18 strictly correlated electrons in a power-law cloud with a dome-shaped core

In continuous three-dimensional space, 18 electrons have a density ρ that is the sum of a part ∝ (1 − r²/4) for r < 2, holding 1, and a part ∝ (1 + r²/16)⁻⁵, holding 17. Pairs at distance d repel with w = 1/d. V is the least mean repulsion of any plan, a joint distribution of the 18 positions with density ρ.

Bounds on V are rounded outwards (lower ones down, upper ones up), and percentages come from the printed numbers unless stated otherwise. Each ⟨1/r⟩_k is rounded up.

A simple plan puts electron k in the k-th concentric shell of unit charge, in a random direction. By Newton's theorem it sees the inner ones as central charges, so V ≤ Σ(k − 1)⟨1/r⟩_k ≤ 1·1.01 + 2·0.817 + 3·0.709 + 4·0.633 + 5·0.574 + 6·0.525 + 7·0.481 + 8·0.443 + 9·0.410 + 10·0.380 + 11·0.351 + 12·0.325 + 13·0.298 + 14·0.272 + 15·0.244 + 16·0.211 + 17·0.157 ≤ 52.9.

Upper bounds. The mean number N(r) within r is 1, 2, … at r = 0.867, 1.13, 1.32, 1.50, 1.66, 1.82, 1.99, 2.17, 2.35, 2.54, 2.74, 2.96, 3.21, 3.51, 3.88, 4.39, 5.25. Cut ρ into 1800 thin shells of equal weight, deal them into 100 equally likely configurations, optimize each one's angles and rotate it at random. Placing electrons at N(r) = t, 1 + t, 2 + t, … for 0 < t < 1 gives V ≤ 46.671, the zigzag t, 2 − t, 2 + t, 4 − t, 4 + t, … gives 46.621, and annealing the deal gives 46.607 (8 s).

Lower bounds. Suppose w ≥ g = u(r) + u(r′) + Σ_{l≤L} K_l(r, r′) P_l(cos θ) at all radii and mutual angles θ, where each kernel K_l is positive semidefinite. Summed over all pairs and self-pairs, its term is a sum of squared multipole moments, which average at least those of ρ (zero for l > 0). So V ≥ 17∫ρu + ½∬ρρK₀ − ½Σ∫ρK_l(r, r). A semidefinite program finds g in 20 radial splines, and interval arithmetic checks it everywhere, lowering it slightly where needed. Gaps to the best plan are relative to its repulsion:
L | unknowns | V ≥ | gap | time | g at r = r′ = 2.4
0 | 210 | 33.695 | 28% | 4 s | 0.208
1 | 420 | 43.711 | 6.2% | 7 s | 0.294 + 0.130 cos θ
2 | 630 | 45.679 | 2.0% | 9 s | 0.321 + 0.171 cos θ + 0.058 P₂
3 | 840 | 46.432 | 0.38% | 13 s | 0.339 + 0.205 cos θ + 0.098 P₂ + 0.036 P₃
4 | 1050 | 46.552 | 0.12% | 14 s | 0.347 + 0.220 cos θ + 0.118 P₂ + 0.051 P₃ + 0.014 P₄
6 | 1470 | no gain | 0.12% | 30 s | 0.347 + 0.220 cos θ + 0.118 P₂ + 0.051 P₃ + 0.014 P₄
Terms of g under 0.0005 in size are left out.

So 46.552 ≤ V ≤ 46.607. What follows is uncertified. In the best plan, multipole fluctuations account for 9% of the unrounded gap (l = 1), 12% (l = 2), 9% (l = 3) and 4% (l = 4). The rest is any other l, w − g on the plan's pairs, and discretization.

The bound's derivative approximates the Kantorovich potential v = δV/δρ; a trap −v would balance the repulsion. The last three columns are averages over the best plan, for an electron at r and for the count within r:
r | N(r) | ρ | v − v(7.4) | r² × outward force | distance to nearest neighbour | count's variance
0.49 | 0.20 | 0.39 | 5.71 | 0.17 | 1.6 | 0.2
0.72 | 0.60 | 0.36 | 5.52 | 0.50 | 1.6 | 0.2
1.2 | 2.36 | 0.27 | 4.96 | 1.92 | 1.6 | 0.4
1.6 | 4.61 | 0.19 | 4.41 | 3.68 | 1.7 | 0.5
1.9 | 6.46 | 0.13 | 3.98 | 5.12 | 1.8 | 0.2
2.2 | 8.17 | 0.092 | 3.56 | 6.57 | 1.9 | 0.5
2.5 | 9.79 | 0.066 | 3.17 | 7.92 | 2.0 | 0.7
2.9 | 11.72 | 0.042 | 2.69 | 9.49 | 2.2 | 0.6
3.4 | 13.65 | 0.023 | 2.16 | 11.08 | 2.5 | 0.4
4.1 | 15.48 | 0.0095 | 1.56 | 12.75 | 2.9 | 0.8
5.9 | 17.40 | 0.0011 | 0.530 | 14.97 | 4.2 | 0.2
7.4 | 17.80 | 0.00020 | 0 | 15.87 | 5.5 | 0.2

How closely the rounded series for g follow w at r = r′ = 2.4:
θ | w | L = 1 | L = 2 | L = 4 | L = 6
15° | 1.596 | 0.420 | 0.538 | 0.716 | 0.716
30° | 0.805 | 0.407 | 0.505 | 0.628 | 0.628
45° | 0.544 | 0.386 | 0.456 | 0.517 | 0.517
60° | 0.417 | 0.359 | 0.399 | 0.416 | 0.416
75° | 0.342 | 0.328 | 0.342 | 0.341 | 0.341
90° | 0.295 | 0.294 | 0.292 | 0.293 | 0.293
105° | 0.263 | 0.260 | 0.254 | 0.263 | 0.263
120° | 0.241 | 0.229 | 0.228 | 0.241 | 0.241
150° | 0.216 | 0.181 | 0.209 | 0.214 | 0.214
180° | 0.208 | 0.164 | 0.208 | 0.208 | 0.208

Each program's dual is a relaxed pair distribution. In any plan 18 + 2⟨Σ_{i<j} P_l(cos θ)⟩ is a mean square, but these distributions need to keep it nonnegative only for l ≤ L:
l | L = 1 | L = 2 | L = 4 | L = 6 | plan
1 | 0.05 | 0.1 | 0.3 | 0.3 | 0.3
2 | −128 | 1.0 | 0.6 | 0.6 | 0.4
3 | 43 | −122 | 2.5 | 2.4 | 2.1
4 | 120 | 123 | 9 | 9 | 8
5 | −10 | 4 | 1.1 | 2.6 | 3
6 | −57 | 93 | 68 | 71 | 68